Ground-state bootstrap of a double well coupled to a harmonic mode

On the whole of ℝ², with ħ = 1, H = 0.5p_x² + p_y² + V and
  V = 0.25(x² − 1)² + (y − x²)².
Bound the ground energy E₀ on both sides.

Bounds, including derived ones, are rounded outwards (lower ones down, upper ones up). Widths, growth factors and percentages come from the printed numbers, and keep two significant digits.

Expanded, V = 1.25x⁴ − 2x²y − 0.5x² + y² + 0.25. The ground state is invariant under x → −x. The partial derivatives of V are
  V_x = 5x³ − 4xy − x
  V_y = −2x² + 2y
Stationarity, ⟨[H, O]⟩ = 0, gives
  O = xp_x: ⟨p_x²⟩ = 5⟨x⁴⟩ − 4⟨x²y⟩ − ⟨x²⟩
  O = yp_y: ⟨p_y²⟩ = −⟨x²y⟩ + ⟨y²⟩
  O = p_y: −2⟨x²⟩ + 2⟨y⟩ = 0
So E₀ = ⟨ε⟩, with ε = 3.75x⁴ − 5x²y − x² + 2y² + 0.25.

Every state has ⟨O†O⟩ ≥ 0, and the ground state also has ⟨O†[H, O]⟩ ≥ 0, as O cannot lower its energy. For O = ∂_x + W, with a polynomial W, these are ⟨P⟩ ≥ 0 and ⟨N⟩ ≥ 0, where
  P = xV_x + W² − W_x, N = ½V_xx − 2WV_x + 0.5W_x² + W_y², and likewise in the other variables, with their own ⟨p²⟩ from above as the first term of P.

From below:
  O = ∂_x + 0.4x: P₁ = 5x⁴ − 4x²y − 0.84x² − 0.4
  O = ∂_y + y − x²: P₂ = x⁴ − 3x²y + 2y² − 1
  ε − 0.5P₁ − P₂ = 0.25x⁴ − 0.58x² + 1.45
This equals 1.1 + vᵀGv, where the positive pivots of G's Gaussian elimination show that it is a sum of squares:
  v = (x², 1), G = [0.25, −0.29; −0.29, 0.35], pivots ≈ 0.25, 0.014
Hence E₀ ≥ 1.1.

From above:
  O = ∂_x + 4.9x: N₃ = −49x⁴ + 39.2x²y + 17.3x² − 2y + 11.505
  O = ∂_y + y + 0.1x²: N₄ = 0.4x⁴ + 3.6x²y + 0.02x² − 4y² + 2
  −ε − 0.083N₃ − 0.505N₄ − 0.045V_y = 0.115x⁴ − 0.0716x²y − 0.356x² + 0.02y² + 0.076y − 2.214915
This equals −2.56 + vᵀGv:
  v = (y, x², 1), G = [0.02, −0.0358, 0.038; −0.0358, 0.115, −0.178; 0.038, −0.178, 0.345085], pivots ≈ 0.020, 0.051, 0.035
Hence E₀ ≤ 2.56.

Give weight 1 to x and weight 2 to y and each momentum. Both conditions, for all O up to a total weight, and stationarity, for products of two such O, form a semidefinite program in the moments. Its least and greatest ⟨H⟩ bound E₀, and its duals are checked exactly. The width between the bounds is relative to the zero-point energy, E₀ − min V ≈ 1.63.

constraints | free moments | lower | upper | width | seconds
⟨V⟩ with position moments only | 5 | 0 | none | — | 0.01
weight 2, without ⟨O†[H, O]⟩ ≥ 0 | 4 | 1.11 | none | — | 0.02
weight 2 (6 operators) | 4 | 1.11 | 2.50 | 0.85 | 0.04
weight 3 (10 operators) | 8 | 1.6220 | 1.74 | 0.072 | 0.05
weight 4 (20 operators) | 13 | 1.62832 | 1.62902 | 4.3×10⁻⁴ | 0.09
weight 5 (30 operators) | 22 | 1.6285140 | 1.628536 | 1.3×10⁻⁵ | 0.2
weight 6 (50 operators) | 29 | 1.62851968 | 1.62851980 | 7.4×10⁻⁸ | 0.6

Trial states give E₀ ≤ 1.723 (Hartree product) and E₀ ≤ 1.62851974 (44 oscillator states a variable). The bootstrap's upper bound passes the first at weight 4.

With constraints left out at weight 4, each bound's distance from the opposite end of the best interval, [1.62851968, 1.62851974], grows by the factor in brackets:

restriction | lower | upper
momenta appear in no product | 1.600 (×140) | 2.38 (×1500)
⟨O†O⟩ only without momenta | 1.14 (×2400) | 1.665 (×73)
⟨O†[H, O]⟩ ≥ 0 only to weight 3, stationarity kept | 1.6250 (×18) | 1.74 (×220)
no O of weight 4 acts on x | 1.6223 (×31) | 1.715 (×170)
no O of weight 4 acts on y | 1.6263 (×11) | 1.652 (×47)

The same constraints bound other means. The further columns are uncertified.

mean of | certified at weight 4 | a loose optimum at weight 2, without ⟨O†[H, O]⟩ ≥ 0 | Hartree product state
y | [0.4485, 0.4500] | 1.18 | 0.36
x² | [0.4485, 0.4500] | 1.180 | 0.36
y² | [0.80206, 0.80276] | 1.89 | 0.63
x²y² | [0.5596, 0.5617] | not fixed | 0.23
x⁴ | [0.51008, 0.51103] | 1.392 | 0.33
p_x² | [0.7497, 0.7511] | 0.21 | 0.75

The loose optimum has ⟨x⁴⟩/⟨x²⟩² = 1.00, as if |x| took a single value, while the true ratio is in [2.518, 2.541]. A Gaussian with variances 0.32 and 0.5, centred at (0, 0.32), gives E₀ ≤ 1.763, above the best upper bound by 8.3% of the zero-point energy. The harmonic approximation min V + ½Σω, with min V ≈ 0 and ω ≈ 0.77, 3.66, gives 2.215, which is provably too high.